The monomer–dimer gas on the PtS net with two types of bond

The infinite PtS net has sites A, B, C and D in each cell (r₁,r₂,r₃). With a bare letter meaning cell 0, the bonds of type 1 are the translates of A–B, A–B(−1,0,0), B–C and B–C(0,−1,0); those of type 2 are the translates of A–D(0,0,−1), A–D(−1,0,−1), C–D and C–D(0,1,0). Dimers cover bonds, no two sharing a site, with activity 3z on type 1 and z on type 2, where z = 2. Bound the pressure p = lim (ln Z)/N per site.

Bounds are rounded outwards (lower ones down, upper ones up), and the gaps between them come from the printed numbers.

By Heilmann–Lieb the matching polynomial's roots are real, with squares x ≤ 4×9 = 36, as a path continues along bonds of total weight at most 9. So p is the mean of g(x) = ½ ln(1 + 2x), whose derivatives alternate in sign. By Godsil, ⟨xᵏ⟩ counts closed walks of length 2k on the tree of self-avoiding paths, each outward step weighted by its activity over z.

From A or C, the paths of 1, 2, … steps weigh 8, 60, 312, 2088, 10944, and the closed walks of 2, 4, … steps 8, 8² + 2×3×9 + 2×3 = 124, 8³ + 2×8×60 + 2×3×9² + 2×3² + 312 = 2288, then 45544 and 946688.
From B, the paths of 1, 2, … steps weigh 12, 60, 396, 2088, 14256, and the closed walks of 2, 4, … steps 12, 12² + 4×3×5 = 204, 12³ + 2×12×60 + 4×3×5² + 396 = 3864, then 77640 and 1620480.
From D, the paths of 1, 2, … steps weigh 4, 28, 228, 1128, 7632, and the closed walks of 2, 4, … steps 4, 4² + 4×7 = 44, 4³ + 2×4×28 + 4×7² + 228 = 712, then 13448 and 272896.
With two rings of 4 bonds per cell, of total weight 18, the mean first departs from that on the tree of all non-reversing paths at k = 4: 45580 − 8×18/4 = 45544.

For k = 0, 1, …, the moments mₖ = ⟨xᵏ⟩ begin 1, 8, 124, 2288, 45544, 946688, 20250640, 442238336. The means of (36 − x)xᵏ begin 28, 164, 2176, 36824, 692896, 13830128.

A Gauss, Radau or Lobatto rule replaces the spectrum by a few weighted nodes with the same moments up to order K, fixing none, one or both ends of x's range as nodes. The others are the roots of a polynomial that is orthogonal under the weight which vanishes at those ends. The rule integrates a Hermite interpolant of g, whose remainder has one sign, so rules with a node at 0 give lower bounds and the others upper bounds.
K = 1: Lobatto gives (7/9) g(0) + (2/9) g(36), so p ≥ 0.476.
   Gauss gives g(8), so p ≤ 1.417.
K = 2: Radau gives (15/31) g(0) + (16/31) g(31/2), so p ≥ 0.894.
   Radau gives (196/211) g(41/7) + (15/211) g(36) ≈ 1.181 + 0.153, so p ≤ 1.334.
K = 3: Lobatto gives (709/1632) g(0) + 0.5437 g(544/41) + (61/2796) g(36) ≈ 0 + 0.901 + 0.047, so p ≥ 0.948.
   Gauss, from the roots of 5x² − 108x + 244, gives 0.669975 g((54 − 4√106)/5) + 0.330025 g((54 + 4√106)/5) ≈ 0.60723 + 0.60484, so p ≤ 1.213.
K = 4: Radau, from the roots of 61x² − 1680x + 8594, gives 0.3163 g(0) + 0.4432 g(6.789) + 0.2405 g(20.75) ≈ 0 + 0.5938 + 0.4509, so p ≥ 1.044.
   Radau, from the roots of 709x² − 14046x + 27170, gives 0.630535 g(2.17263) + 0.36329 g(17.638) + 0.006172 g(36) ≈ 0.52845 + 0.65232 + 0.01324, so p ≤ 1.195.
K = 5: Lobatto, from the roots of 2717x² − 69804x + 316114, gives 0.2913 g(0) + 0.4356 g(5.870) + 0.2712 g(19.82) + 0.001882 g(36) ≈ 0 + 0.554 + 0.502 + 0.004, so p ≥ 1.060.
   Gauss, from the roots of 151x³ − 5180x² + 43334x − 49840, gives 0.51523 g(1.3636) + 0.3059 g(11.07) + 0.17884 g(21.876) ≈ 0.3389 + 0.4805 + 0.3399, so p ≤ 1.160.
K = 6: Radau, from the roots of 3115x³ − 125897x² + 1418270x − 3710338, gives 0.2286 g(0) + 0.38997 g(3.7467) + 0.24385 g(14.063) + 0.137557 g(22.6072) ≈ 0 + 0.4171 + 0.4111 + 0.2636, so p ≥ 1.091.
   Radau, from the roots of 230245x³ − 7455914x² + 57308246x − 59036620, gives 0.48947 g(1.215) + 0.30480 g(9.943) + 0.20518 g(21.22) + 0.00055021 g(36) ≈ 0.302 + 0.463 + 0.387 + 0.001, so p ≤ 1.153.

Gaps are relative to the last row's midpoint, p ≈ 1.12, and K = 9 is skipped.
K | p ≥ | p ≤ | gap/p
6 | 1.091 | 1.153 | 5.5%
7 | 1.097 | 1.139 | 3.8%
8 | 1.108 | 1.136 | 2.5%
10 | 1.114 | 1.128 | 1.3%
11 | 1.1159 | 1.1250 | 0.81%
These rules and 11 exact moments took 0.4 s. The Mayer series begins 8 − 124 + 9152/3 − 91088 ≈ −88153, with growing terms. At K = 8, knowing only x ≤ 72 gives p ≤ 1.138, and having no ceiling p ≤ 1.139, which multiply the gap by 1.1 and 1.1.

The covered share of the sites is ρ = ⟨zx/(1 + zx)⟩. Its derivatives in x alternate too, and the rules without the top node are Padé approximants. These are the first few.
ρ ≤ 8z/(1 + 8z) ≤ 0.9412
ρ ≥ 16z/(2 + 31z) = 0.5000
ρ ≤ (40z + 244z²)/(5 + 108z + 244z²) ≤ 0.8823
ρ ≥ (488z + 5876z²)/(61 + 1680z + 8594z²) ≥ 0.6476
ρ ≤ (1208z + 22716z² + 49840z³)/(151 + 5180z + 43334z² + 49840z³) ≤ 0.8446
K = 11 gives 0.762 ≤ ρ ≤ 0.794. The Bethe approximation, which ignores rings, gives p ≈ 1.1193, and that is not excluded by the bounds.